²¹O in the d5/2–s1/2–d3/2 shell model with a surface delta force, spin 5/2

²¹O is modelled as five neutrons outside an inert ¹⁶O core, in the finite basis of the orbits 0d5/2, 1s1/2 and 0d3/2 at ε = 0, 0.9 and 5.1 MeV. They interact only through the surface delta force −4πA δ(Ω₁₂), with all radial integrals set to 1 and A = 0.7 MeV. Bound E, the lowest of the 29 levels with spin I = 5/2.

Bounds are rounded outwards (lower ones down, upper ones up). Gaps come from the printed numbers, and each set of other percentages is rounded to sum to 100%, counting any unlisted rest.

Diagonal elements of the interaction V, in MeV:
d5/2–d5/2, J = 0, 2, 4: −2.10, −0.48, −0.20
d5/2–s1/2, J = 2, 3: −0.84, 0
d5/2–d3/2, J = 1…4: 0, −0.24, 0, −0.80
s1/2–s1/2, J = 0: −0.70
s1/2–d3/2, J = 1, 2: 0, −0.56
d3/2–d3/2, J = 0, 2: −1.40, −0.28
Between J = 0 pairs in d5/2, s1/2, d3/2, V ≈ [−2.10, −1.21, −1.71; −1.21, −0.70, −0.99; −1.71, −0.99, −1.40].

Average over all determinants of (d5/2)⁵. Pair counts times means of the unrounded V are 10·(−0.420) for d5/2–d5/2. With Σε = 0, this centroid, taken without regard to spin, is −4.20.

H is the sum over 10 pairs of V + (ε₁ + ε₂)/4, whose lowest eigenvalues are at least −3.535 (J = 0), −1.786 (J = 2), −0.386 (J = 4) and 0.084 (J = 2). So E ≥ 10·(−3.535) ≥ −35.35. By Sasaki's bound one pair state holds at most (5 − 1)/2 = 2 pairs, so filling the multiplets gives E ≥ 2·(−3.535) + 8·(−1.786) ≥ −21.36.

Minimizing ⟨H⟩ over two-body density matrices that obey necessary conditions gives a lower bound. Coupled to good angular momentum, the matrix has 30 entries, with ⟨I²⟩ = 35/4 (which fixes the spin only on average). D, Q and G require ⟨O†O⟩ ≥ 0 for O = aa, a†a† and a†a, and T1 and T2 require ⟨O†O + OO†⟩ ≥ 0 for a†a†a† and a†a†a, in blocks labelled by the rank of O. Where a row's optimum clearly violates a block not yet imposed, one is named.
conditions | blocks, largest size | E ≥ | gap | violated eigenvalue | time
D | 5, 5 | −17.56 | 292% | G(1): −1.5 | 20 ms
DQ | 10, 5 | −17.56 | 292% | G(1): −1.5 | 30 ms
DG | 11, 8 | −6.24 | 22% | Q(2): −0.0096 | 50 ms
DQG | 16, 8 | −6.23 | 22% | T2(1/2): −0.12 | 50 ms
+T1 | 22, 10 | −6.14 | 20% | T2(1/2): −0.11 | 70 ms
+T2 | 29, 32 | −5.86 | 13% | – | 0.2 s
From above, diagonalization (80 states, 10 ms) gives −5.31. So −5.86 ≤ E ≤ −5.31 MeV, with the lower bound from the +T2 row, whose own certificate isn't printed. Gaps to that upper bound are shares of 4.20 MeV, the depth of V's lowest eigenvalue.

In the trial state, the DQG certificate's squares make up its gap of 0.92 MeV (G 87%, Q 9%, D 4%). Of its 6 G blocks, these matter most. Listed, from unrounded values, are the lowest eigenvalue at the DQ optimum, the MeV lost if the block is dropped, its squares' value in the trial state, and the main transitions in its leading square.
block | eigenvalue | loss | value | transitions
(1) | −1.53 | 2.6 | 0.11 | 79% d3/2→d5/2, 12% d3/2→s1/2
(3) | −0.70 | 0.47 | 0.54 | 38% d3/2→d5/2, 19% d5/2→d5/2, 19% s1/2→d5/2
(2) | −0.70 | 0.12 | 0.14 | 57% d3/2→s1/2, 22% d3/2→d5/2, 10% s1/2→d5/2

The orbits' occupations (uncertified), and the number of pairs in the fullest J = 0 state:
optimum | d5/2 | s1/2 | d3/2 | pairs
DQ | 2.88 | 1.02 | 1.09 | 5.05
DQG | 4.14 | 0.72 | 0.14 | 1.30
+T1 | 4.01 | 0.83 | 0.16 | 1.32
+T2 | 4.30 | 0.59 | 0.11 | 1.05
diagonalization | 4.43 | 0.48 | 0.09 | 0.86

With ⟨H⟩ ≤ −5.31 added, the last rung proves that the lowest state has, on average, 3.37 to 4.83 nucleons in d5/2, 0.10 to 1.48 in s1/2 and 0.00 to 0.44 in d3/2. So d5/2 holds at least 0.17 fewer than the 5 of simple filling.